Ground-state conditions that use the Hamiltonian: 5 electrons in 5 orbitals of H₃C···CH₃···SiH₃ with C1 1.62 Å from C5 and 3.07 Å from Si

The reacting complex H₃C···CH₃···SiH₃, with C1 1.62 Å from C5 and 3.07 Å from Si, in a straight line. Bond lengths in Å: C1–H3 1.08. We keep 5 electrons in 5 localized ROHF/cc-pVDZ orbitals of the doublet, and freeze the other 30. Filled in the mean field: 1 = σ(C1–H3), 2 = σ(C1–C5). Half filled: 3 = sp(Si). Empty: 4 = σ*(C1–C5), 5 = σ*(C1–H3).

H = Σ h_pq E_pq + ½ Σ (pq|rs)(E_pq E_rs − δ_qr E_ps), where E_pq = a_p†a_q + b_p†b_q, and a and b annihilate up and down electrons. Our bounds are for this finite model, defined by these rounded integrals, with h_pq = h_qp, (pq|rs) = (qp|rs) = (rs|pq) and all others zero. Repulsion integrals under 6 were replaced by their mean field. All energies are in millihartree.
h11 = −2358, h22 = −2219, h33 = −1105, h44 = −1465, h55 = −1475, h12 = −137, h13 = 48, h14 = −43, h15 = −150, h23 = −31, h24 = −210, h25 = −57, h34 = 60, h35 = 1, h45 = −30
(11|11) = 696, (11|22) = 396, (11|33) = 221, (11|44) = 408, (11|55) = 634, (22|22) = 647, (22|33) = 173, (22|44) = 593, (22|55) = 403, (33|33) = 416, (33|44) = 180, (33|55) = 213, (44|44) = 595, (44|55) = 418, (55|55) = 632
(12|12) = 16, (14|14) = 20, (15|15) = 152, (23|23) = 7, (24|24) = 150, (25|25) = 16, (34|34) = 6, (45|45) = 21
(11|12) = 21, (11|13) = −32, (11|14) = 6, (11|23) = 6, (11|24) = 100, (11|25) = 23, (11|34) = −6, (11|45) = 12, (22|12) = 22, (22|13) = −14, (22|14) = 28, (22|15) = 82, (22|23) = 42, (22|25) = 12, (22|34) = −30, (22|45) = 11, (33|12) = −8, (33|13) = 12, (33|14) = −11, (33|23) = −23, (33|24) = 26, (33|34) = 22, (44|12) = 16, (44|13) = −15, (44|14) = 20, (44|15) = 93, (44|23) = 36, (44|24) = 8, (44|25) = 7, (44|34) = −28, (44|35) = −6, (55|12) = 15, (55|13) = −28, (55|15) = −6, (55|23) = 8, (55|24) = 106, (55|25) = 17, (55|34) = −6, (55|45) = 6
(12|14) = 16, (12|24) = 8, (12|25) = 14, (12|45) = 15, (14|25) = 14, (14|45) = 18, (15|24) = 42, (15|35) = −10, (15|45) = −6, (23|24) = −12, (24|34) = 15, (25|45) = 17

We want to raise a lower bound on the energy E of the lowest doublet by using that it is an eigenstate, and not just any state. The variational 2-RDM (two-electron reduced density matrix) lower bound, or bootstrap, is a semidefinite program. Its unknowns are the one- and two-body moments (expectation values), and it minimizes ⟨H⟩ under conditions that the true state meets. The moments that it finds, the minimizer, need not be those of any state. They can be taken real, and averaged over spin rotations. For an open shell, averaging over rotations makes the program smaller but the bound weaker. They obey the sum rules ⟨N⟩ = 5, ⟨E_pq N⟩ = 5⟨E_pq⟩ and ⟨S²⟩ = ¾. The usual conditions are ⟨O†O⟩ ≥ 0 for every O that removes two electrons (the P condition), adds two (Q) or moves one (G), and each splits into a singlet and a triplet block by the spin of O. We first tried the removal and attachment conditions below on top of P, Q and G, with thresholds just under the exact ones, but together they closed under 1% of the gap. So, to give them more to do, we start with P alone. At each step we try further conditions, going on to larger ones, up to a limit, if none gains much. We shortlist them by their results, and from that list keep the cheapest that gains at least three quarters as much as the best.

For orbital 1, say, α1 = a1†a1, β1 = b1†b1, α1′ = 1 − α1, n1 = E11, m1 = 2 − n1, q1 = n1 − 1, S1 is its spin, and z1, s1 and d1 project on zero, single and double occupation. A configuration lists the number of electrons in each orbital. The upper bound comes from a trial state, here the lowest doublet eigenvector, at −6614.483. Its main configurations, with their weights rounded down, are 22100 98.0%, 20120 0.95%, 02102 0.75%, 11111 0.14%. Numbers are computed in floating point unless they are called proved. Proved bounds are rounded outwards. Unproved energies and gains can be off by 1 in their last digit, as we round them so that they add up. Working uses the printed numbers, an expectation value given without working uses the unrounded moments, and a 0 may be a small number rounded.

Erdahl's T1 condition is ⟨O†O + OO†⟩ ≥ 0 for any sum O of products of three annihilators. The three-body terms cancel.
If O takes the state into sectors whose energies are all at least E + Δ, then ⟨O†[H, O]⟩ ≥ Δ⟨O†O⟩. With O a combination of single annihilators (removal) or creators (attachment), this is a matrix condition on the two-body moments, as in the extended Koopmans theorem.

We need proved thresholds Δ. The trial state proves E ≤ −6614.482, and P, Q, G and all of T1 prove these bounds on the neighbouring sectors, all rounded outwards.
Removing an electron gives a singlet, at least −6297.167, or a triplet, at least −6074.700. So removal energies are at least −6297.167 − (−6614.482) ≥ 317.
Adding an electron gives a singlet, at least −6525.996, or a triplet, at least −6169.490. So attachment energies are at least −6525.996 − (−6614.482) ≥ 88.

Step 1. P alone gives −7690.584, which leaves a gap of 1076.101. We show a few of the moments, rounded, in units of 10⁻³. We mostly pick ones that differ a lot from the trial state's, or that a test below depends on.
moment | meaning | trial state | minimizer
q3 | excess electrons in sp(Si) | 0 | −996
s3 | sp(Si) singly occupied | 1000 | 4
z1 | σ(C1–H3) empty | 8 | −1431
z2 | σ(C1–C5) empty | 10 | −1406
m1m2 | holes in σ(C1–H3) times holes in σ(C1–C5) | 2 | 3737
S1·S2 | spin correlation of σ(C1–H3) and σ(C1–C5) | −1 | −1291
E42 | an electron from σ(C1–C5) to σ*(C1–C5) | 2 | −374
Against the trial state, the minimizer changes the terms of H that move no electrons by −842.51. Among the others, it saves most on moving an electron from σ(C1–C5) to σ*(C1–C5) (−140.34), then an electron from σ(C1–H3) to σ*(C1–H3) (−96.20).

The largest Δ at which each condition holds in the trial state is 323 for removal and 92 for attachment, and in the minimizer 668 and −153. That leaves out the eigenvectors of the right-hand side's matrix with eigenvalues under 0.0001.

At each step we search separately for broken removal and attachment inequalities, and reserve up to two numbered tests for them in this step, and up to one in each later step, even if other kinds of test promise more. To find the other numbered tests, we scan thousands of simple inequalities at the minimizer, and pick a few that it breaks, favouring short ones with a large estimated gain.

(1) This tests the energy of adding an electron to sp(Si), with O = a3†. We write out the commutator's largest terms, with the moments as plain numbers, and add the others last.
⟨O†[H, O]⟩ = ⟨−162 + 162 q3 − 110.5 m1 + 110.5 m1q3 + 84.75 m2q3 − 84.75 m2 − 26 E42q3 + …⟩ = −162 + 162(−0.996) − 110.5(−0.4525) + 110.5(0.4462) + 84.75(0.4256) − 84.75(−0.4183) − 26(0.3746) + 12.91 ≈ −149.35
⟨O†O⟩ = ⟨½ − ½ q3⟩ = 0.998
With Δ = 88, ⟨O†[H, O]⟩ − Δ⟨O†O⟩ = −149.35 − 88(0.998) ≈ −237.17, which is impossible. The trial state gives 2.38.

(2) An orbital that is empty or doubly occupied acts as a spin ½ (Anderson's pseudospin), which adding a pair flips. W = ¼[(n1 − 1)(n2 − 1) + (E12² + E21²)] is a product of the pseudospins of σ(C1–H3) and σ(C1–C5). It is ¼ or −¾ if neither is singly occupied, and otherwise 0. So W ≤ ¼(1 − s2).
⟨¼(1 − s2) − W⟩ = ⟨¼ m1 + ½ z2 − ¼ m1m2 − ½ E21²⟩ = ¼(−453) + ½(−1406) − ¼(3737) − ½(33) = −1767, which is impossible. The trial state gives 7.3.

T2 is like T1, but for products of a creator followed by two annihilators. Braces limit O to some orbitals. Three sets in braces give the orbitals for each of O's three factors. Doublet or quartet limits O to that spin. We can ask that a few orbitals have a positive reduced density matrix, with only the electron numbers and spins that the other orbitals can complete. Its higher moments are new unknowns, shared with any other condition on those orbitals.
A condition's cost is its number of Lagrange multipliers: one for an equation or inequality, and r(r + 1)/2 for each spin block with r rows, which makes 1000 for P, Q and G. Its least eigenvalue is that of its matrix at the current minimizer, in the moments' units, with a row for each distinct product of operators. Its gain is the rise in the bound when we add it and solve again. A density matrix has a row for each allowed state. Higher moments are chosen to make the least eigenvalue as large as possible, even where kept conditions share them.
To search for good orbitals for a type of condition, we estimate the gains of many choices, solve with up to three of the most promising, and list the best. Other candidates may just take the orbitals of a numbered test. In all we solve with 15 conditions, and list 11.
condition | cost | least eigenvalue | gain
(1) alone | 1 | – | 212.041
quartet T2 on {2}†{1,4}{3,4} | 6 | −1595 | 397.216
removal energies ≥ 317 | 15 | – | 0.000
density matrix of {1,2} | 15 | −950 | 766.222
attachment energies ≥ 88 | 15 | – | 222.800
(2) for every choice of orbitals | 20 | – | 334.865
T1 on {1,2,4} | 37 | −1478 | 776.668
triplet Q | 55 | −350 | 436.798
singlet Q | 120 | −1483 | 962.027
triplet G | 325 | −1773 | 979.974
singlet G | 325 | −3682 | 1062.224
We keep singlet Q, and the gap falls to 114.074.

Step 2.
moment | meaning | trial state | minimizer
m2 | holes in σ(C1–C5) | 21 | 99
n4 | electrons in σ*(C1–C5) | 21 | 103
E51 | an electron from σ(C1–H3) to σ*(C1–H3) | −1 | 23
E42m1 | an electron from σ(C1–C5) to σ*(C1–C5), times holes in σ(C1–H3) | 0 | 523
E42q3 | an electron from σ(C1–C5) to σ*(C1–C5), times excess electrons in sp(Si) | 0 | 501

(3) This tests the energy of removing an electron from sp(Si), with O = b3.
⟨O†[H, O]⟩ = ⟨208 s3 − 46 − 26 E42q3 − 88.5 n4 + 110.5 m1 + 84.75 m2 − 106.5 n5 + …⟩ = 208(0.9996) − 46 − 26(0.5009) − 88.5(0.1035) + 110.5(0.0804) + 84.75(0.0993) − 106.5(0.0762) + 5.14 ≈ 154.06
⟨O†O⟩ = ⟨½ + ½ q3⟩ = 0.5
With Δ = 317, ⟨O†[H, O]⟩ − Δ⟨O†O⟩ = 154.06 − 317(0.5) = −4.44, which is impossible. The trial state gives 3.77. Mixing in 4.44/8.21 ≈ 54% of the trial state would repair it, so alone it can close at most that much of the gap.

(4) This tests the amplitude for moving an electron from σ(C1–C5) to σ*(C1–C5) with the G operators u = a2†a4, v = b2†b4 and w = β1′.
⟨u†u⟩ = ⟨α2′α4⟩ = 44
⟨v†v⟩ = ⟨β2′β4⟩ = 44
⟨w†w⟩ = ⟨β1′⟩ = 40
⟨u†v⟩ = ⟨a2†b4†b2a4⟩ = −1
⟨u†w⟩ = ⟨a4†a2β1′⟩ = 95
⟨v†w⟩ = ⟨b4†b2β1′⟩ = 167
For O = u + v − w, ⟨O†O⟩ = 44 + 44 + 40 + 2(−1) − 2(95) − 2(167) = −398, which is impossible. The trial state gives 30.

The stability condition is ⟨[O†, [H, O]]⟩ ≥ 0 for every combination O of the E_pq, which keeps N and S and so can't lower the energy.
We solve with 13 conditions, and list 10.
condition | cost | least eigenvalue | gain
(4) alone | 1 | – | 21.913
(3) alone | 1 | – | 2.079
quartet T2 on {1}†{1,5}{2,5} | 6 | −145 | 28.198
attachment energies ≥ 88 | 15 | – | 5.439
removal energies ≥ 317 | 15 | – | 2.640
T1 on {1,3,5} | 37 | −222 | 31.487
triplet Q | 55 | −200 | 79.069
triplet G | 325 | −110 | 84.357
stability condition | 325 | – | 0.000
singlet G | 325 | −547 | 106.526
The last addition has raised the gain of removal energies ≥ 317 from 0.000 to 2.640. We keep singlet G, and the gap falls to 7.548.

Step 3. The unit is now 10⁻⁴.
moment | meaning | trial state | minimizer
d5 | σ*(C1–H3) doubly occupied | 78 | 117
S2·S3 | spin correlation of σ(C1–C5) and sp(Si) | 0 | 67
S3·S4 | spin correlation of sp(Si) and σ*(C1–C5) | 0 | 62
S3·S5 | spin correlation of sp(Si) and σ*(C1–H3) | 0 | 47
E51² | a pair from σ(C1–H3) to σ*(C1–H3) | −1736 | −2120

(5) W = S1·S5 − S3·S5 vanishes unless σ*(C1–H3) has an unpaired electron. If only orbital 1 has one too, W ≥ −¾, and if only 3 has, W ≥ −¼. If both have, W is 0 in the quartet and ±½√3 in the doublets. So, rounding down, W ≥ −⅞ s5.
⟨⅞ s5 + S1·S5 − S3·S5⟩ = ⅞(−39) + (−47) − 47 ≈ −128, which is impossible. The trial state gives 6.7.

We solve with 10 conditions, and list 7.
condition | cost | least eigenvalue | gain
(5) alone | 1 | – | 1.159
removal energies ≥ 317 | 15 | – | 0.000
attachment energies ≥ 88 | 15 | – | 0.000
quartet T2 on {1,2}†{1,4}{2,4} | 21 | −175 | 3.336
T1 on {2,3,4} | 37 | −81 | 1.448
triplet Q | 55 | −93 | 2.056
triplet G | 325 | −161 | 6.069
The last addition has cut the gain of removal energies ≥ 317 from 2.640 to 0.000. We keep triplet G, and the gap falls to 1.479.

Step 4.
moment | meaning | trial state | minimizer
S1·S3 | spin correlation of σ(C1–H3) and sp(Si) | 0 | −52
S3·S4 | spin correlation of sp(Si) and σ*(C1–C5) | 0 | 32
S3·S5 | spin correlation of sp(Si) and σ*(C1–H3) | 0 | 41
E42² | a pair from σ(C1–C5) to σ*(C1–C5) | −1948 | −2014
E51² | a pair from σ(C1–H3) to σ*(C1–H3) | −1736 | −1806
Against the trial state, the minimizer changes the terms of H that move no electrons by +2.01. Among the others, it saves most on moving a pair from σ(C1–H3) to σ*(C1–H3) (−1.06), then a pair from σ(C1–C5) to σ*(C1–C5) (−0.98), then a pair from σ(C1–H3) to σ*(C1–C5) (−0.34).

(6) X = β3 + α4 + α5 − β4 − β5 takes integer values, so X(X − 1) ≥ 0.
⟨½X(X − 1)⟩ = ⟨β4 + β5 + β3α4 − β3β4 + β3α5 − β3β5 − α4β4 + α4α5 − β4α5 − α4β5 + β4β5 − α5β5⟩ = 114 + 90 + 44 − 65 + 32 − 59 − 110 + 10 − 14 − 14 + 10 − 86 = −48, which is impossible. The trial state gives 4.1.

T2′ extends T2 by letting each of its two squares add its own single annihilators, on any of the same orbitals, to O.
We solve with 17 conditions, and list 10.
condition | cost | least eigenvalue | gain
(6) alone | 1 | – | 0.055
attachment energies ≥ 88 | 15 | – | 0.000
removal energies ≥ 317 | 15 | – | 0.000
quartet T2 on {1,2}†{1,5}{4,5} | 21 | −4.8 | 0.139
quartet T2 on {1,2}†{1,4}{2,4} | 21 | −5.6 | 0.049
(6) for every choice of orbitals | 30 | – | 0.057
T1 on {1,3,5} | 37 | −47 | 0.109
triplet Q | 55 | −3.4 | 0.054
quartet T2 on {1,2}†{1,4,5}{2,4,5} | 78 | −11 | 0.440
T2′ on {1,2,3}†{1}{5} | 111 | −45 | 0.069
We keep quartet T2 on {1,2}†{1,4,5}{2,4,5}, and the gap falls to 1.039.

Step 5.
moment | meaning | trial state | minimizer
d4 | σ*(C1–C5) doubly occupied | 99 | 108
S1·S3 | spin correlation of σ(C1–H3) and sp(Si) | 0 | −40
S1·S4 | spin correlation of σ(C1–H3) and σ*(C1–C5) | 3 | 8
S3·S5 | spin correlation of sp(Si) and σ*(C1–H3) | 0 | 29
E51E42 | electrons from σ(C1–H3) to σ*(C1–H3) and from σ(C1–C5) to σ*(C1–C5) | −614 | −668

(7) The spin of σ(C1–H3) can couple to σ*(C1–C5) only while that holds one electron, and S1·S4 is −¾ in a singlet and ¼ in a triplet. So S1·S4 ≤ ¼ s4.
⟨¼ s4 − S1·S4⟩ = ¼(8) − 8 = −6, which is impossible. The trial state gives 0.6.

We solve with 18 conditions, and list 11.
condition | cost | least eigenvalue | gain
(7) alone | 1 | – | 0.072
T1 on {3,4} | 3 | −8.2 | 0.038
attachment energies ≥ 88 | 15 | – | 0.000
removal energies ≥ 317 | 15 | – | 0.000
(7) for every choice of orbitals | 20 | – | 0.125
quartet T2 on {4}†{1,4,5}{2,4,5} | 21 | −7.5 | 0.080
quartet T2 on {1,2}†{1,5}{4,5} | 21 | 0.70 | 0.000
triplet Q | 55 | −1.5 | 0.012
quartet T2 on {1,2,4}†{1,4,5}{2,4,5} | 171 | −8.1 | 0.283
density matrices of {1,2,4} and {1,4,5} | 206 | −0.94 | 0.392
T1 on {1,2,4,5} | 220 | −12 | 0.520
We keep the density matrices of {1,2,4} and {1,4,5}, and the gap falls to 0.647.

How much does the threshold matter? The least attachment energy, from the sectors' lowest eigenvalues, is 88.5. We impose the attachment condition with several thresholds, valid or not.
Δ | bound at the start | with our other additions
−12 | −7533.491 | −6615.130
88 | −7467.784 | −6615.130
96 | −7463.599 | −6613.867
141 | −7440.134 | over 100 above the trial state
191 | −7413.173 | over 100 above the trial state
From Δ = 96 on, a result lies above the trial state's −6614.483. So a threshold that is only guessed can give a false bound.

Our five additions cost 1054. Leaving out each addition in turn would lose 0.621, 8.857, 0.264, 0.300 and 0.392. For comparison, P, Q and G leave 1.425 alone, or 0.013 with all of T2′.

For the member of the multiplet with Sz = S, which S₊ annihilates, instead of the average over rotations, P, Q and G alone would cost 2795 and leave an energy gap of 1.084.

For the conditions that we kept, the Lagrange multipliers write H as a constant plus terms with nonnegative expectation values (a sum-of-squares certificate, too long to print). Rounding them and the trial state, checking in exact arithmetic and rounding the result outwards proves −6615.130 ≤ E ≤ −6614.482.
Evaluating the certificate in the trial state shows where the remaining gap is, rounded so as to add up: 0.066 in P, 0.041 in singlet Q, 0.268 in singlet G, 0.077 in triplet G, 0.116 in quartet T2 on {1,2}†{1,4,5}{2,4,5} and 0.079 in the density matrices of {1,2,4} and {1,4,5}.